A rational local energy for a quadratic-plus-quartic potential in four dimensions

(a) A particle in four dimensions has H = −∇² + V with V = 9r⁴ + 2r² (ħ²/2m = 1). E₀ is its lowest energy with angular momentum ℓ = 3. Bound E₀ by Barta's inequality, with a polynomial factor in the positive function, and by a trial state.
(b) As in (a), with V = 9r⁴ + 4r².

Bounds are rounded outwards (lower ones down, upper ones up). Gaps and percentages come from the rounded numbers as printed.

(a) Writing ψ = r³Yf(r), with Y a spherical harmonic, makes f a radial function in 10 dimensions, with ∇²f = f″ + 9f′/r and weight r⁹.

If f > 0 and U = Hf/f, the energy of any gf is ∫f²(g′² + Ug²) with the same weight, so E₀ ≥ inf U.

Take f = φ = e^(−9r²/4). Then
  f′/φ = −9r/2
  ∇²f/φ = 81r²/4 − 45
  U = 9r⁴ − 73r²/4 + 45
  U − 107/3 = 9r⁴ − 73r²/4 + 28/3 = 9(r² − 73/72)² + 47/576 ≥ 0
so E₀ ≥ 107/3 > 35.666.

Take f = (1 + r²)φ with φ = e^(−17r²/6). Then
  f′/φ = −17r³/3 − 11r/3
  ∇²f/φ = 289r⁴/9 − 425r²/9 − 110/3
  U = (9r⁶ − 190r⁴/9 + 443r²/9 + 110/3)/(1 + r²)
  (r² + 1)(U − 110/3) = 9r⁶ − 190r⁴/9 + 113r²/9 = 9r²(r² − 95/81)² + 128r²/729 ≥ 0
so E₀ ≥ 110/3 > 36.666.

Take f = (1 + 13r²/12 + 5r⁴/4)φ with φ = e^(−41r²/12). Then
  f′/φ = −205r⁵/24 − 173r³/72 − 14r/3
  ∇²f/φ = 8405r⁶/144 − 44567r⁴/432 + 55r²/18 − 140/3
  U = (45r⁸/4 − 6641r⁶/144 + 49391r⁴/432 − 19r²/18 + 140/3)/(1 + 13r²/12 + 5r⁴/4)
  (15r⁴ + 13r² + 12)(U − 1123/30) = 135r⁸ − 6641r⁶/12 + 29177r⁴/36 − 4993r²/10 + 554/5 = 135(r⁴ − 6641r²/3240 + 9/10)² + (2401/9280)(r² − 116/49)² + 3299r⁴/70470 ≥ 0
so E₀ ≥ 1123/30 > 37.433.

Upper bound. The mean energy of any trial state is at least E₀. Take f = φ = r^(3/4) e^(−11r²/4), so that f′/φ = 3/(4r) − 11r/2. Averaging over the normalized φ², ⟨rⁿ⁺²⟩/⟨rⁿ⟩ = (2n + 23)/22, so ⟨1/r²⟩ = 22/19, ⟨r²⟩ = 23/22 and ⟨r⁴⟩ = 621/484. Then
  kinetic = ⟨121r²/4 − 33/4 + 9/(16r²)⟩ = 253/8 − 33/4 + 99/152 = 913/38
  potential = ⟨9r⁴ + 2r²⟩ = 5589/484 + 23/11 = 6601/484
and E₀ ≤ 913/38 + 6601/484 = 346365/9196 < 37.665.

A more flexible state does better. Take f = (1 + 3r²/2)φ with φ = e^(−3r²), so that f′/φ = −9r³ − 3r. Averaging over the normalized φ², ⟨rⁿ⁺²⟩/⟨rⁿ⟩ = (n + 10)/12, so ⟨r²⟩ = 5/6, ⟨r⁴⟩ = 5/6, ⟨r⁶⟩ = 35/36 and ⟨r⁸⟩ = 35/27. Then
  norm = ⟨9r⁴/4 + 3r² + 1⟩ = 15/8 + 5/2 + 1 = 43/8
  kinetic = ⟨81r⁶ + 54r⁴ + 9r²⟩ = 315/4 + 45 + 15/2 = 525/4
  potential = ⟨81r⁸/4 + 63r⁶/2 + 15r⁴ + 2r²⟩ = 105/4 + 245/8 + 25/2 + 5/3 = 1705/24
and E₀ ≤ (525/4 + 1705/24)/(43/8) = 4855/129 < 37.636.

So 37.433 ≤ E₀ ≤ 37.636, a gap of 0.54% of the height above the bottom of the well. Numerically (uncertified) E₀ ≈ 37.6162. On the same scale the lower bounds 35.666, 36.666 and 37.433 miss it by 5.2%, 2.5% and 0.49%, and the upper bounds 37.665 and 37.636 by 0.13% and 0.053%.

(b) Take f = φ = e^(−5r²/2). Then
  f′/φ = −5r
  ∇²f/φ = 25r² − 50
  U = 9r⁴ − 21r² + 50
  U − 151/4 = 9r⁴ − 21r² + 49/4 = 9(r² − 7/6)² ≥ 0
so E₀ ≥ 151/4 = 37.75.

Take f = (1 + 5r²/6)φ with φ = e^(−17r²/6). Then
  f′/φ = −85r³/18 − 4r
  ∇²f/φ = 1445r⁴/54 − 34r² − 40
  U = (15r⁶/2 − 779r⁴/54 + 38r² + 40)/(1 + 5r²/6)
  (5r² + 6)(U − 116/3) = 45r⁶ − 779r⁴/9 + 104r²/3 + 8 = 45r²(r² − 1)² + (31/9)(r² − 3/2)² + 1/4 ≥ 0
so E₀ ≥ 116/3 > 38.66.

Upper bound. Take f = φ = r e^(−3r²), so that f′/φ = 1/r − 6r. Averaging over the normalized φ², ⟨rⁿ⁺²⟩/⟨rⁿ⟩ = (n + 12)/12, so ⟨1/r²⟩ = 6/5, ⟨r²⟩ = 1 and ⟨r⁴⟩ = 7/6. Then
  kinetic = ⟨36r² − 12 + 1/r²⟩ = 36 − 12 + 6/5 = 126/5
  potential = ⟨9r⁴ + 4r²⟩ = 21/2 + 4 = 29/2
and E₀ ≤ 126/5 + 29/2 = 397/10 = 39.7.

A more flexible state does better. Take f = (1 + 15r²/8)φ with φ = e^(−25r²/8), so that f′/φ = −375r³/32 − 5r/2. Averaging over the normalized φ², ⟨rⁿ⁺²⟩/⟨rⁿ⟩ = 2(n + 10)/25, so ⟨r²⟩ = 4/5, ⟨r⁴⟩ = 96/125, ⟨r⁶⟩ = 2688/3125 and ⟨r⁸⟩ = 86016/78125. Then
  norm = ⟨225r⁴/64 + 15r²/4 + 1⟩ = 27/10 + 3 + 1 = 67/10
  kinetic = ⟨140625r⁶/1024 + 1875r⁴/32 + 25r²/4⟩ = 945/8 + 45 + 5 = 1345/8
  potential = ⟨2025r⁸/64 + 765r⁶/16 + 24r⁴ + 4r²⟩ = 108864/3125 + 25704/625 + 2304/125 + 16/5 = 304984/3125
and E₀ ≤ (1345/8 + 304984/3125)/(67/10) < 39.66.

So 38.66 ≤ E₀ ≤ 39.66, a gap of 2.5% of the height above the bottom of the well. Numerically (uncertified) E₀ ≈ 39.648. On the same scale the lower bounds 37.75 and 38.66 miss it by 4.8% and 2.5%, and the upper bounds 39.70 and 39.66 by 0.13% and 0.030%.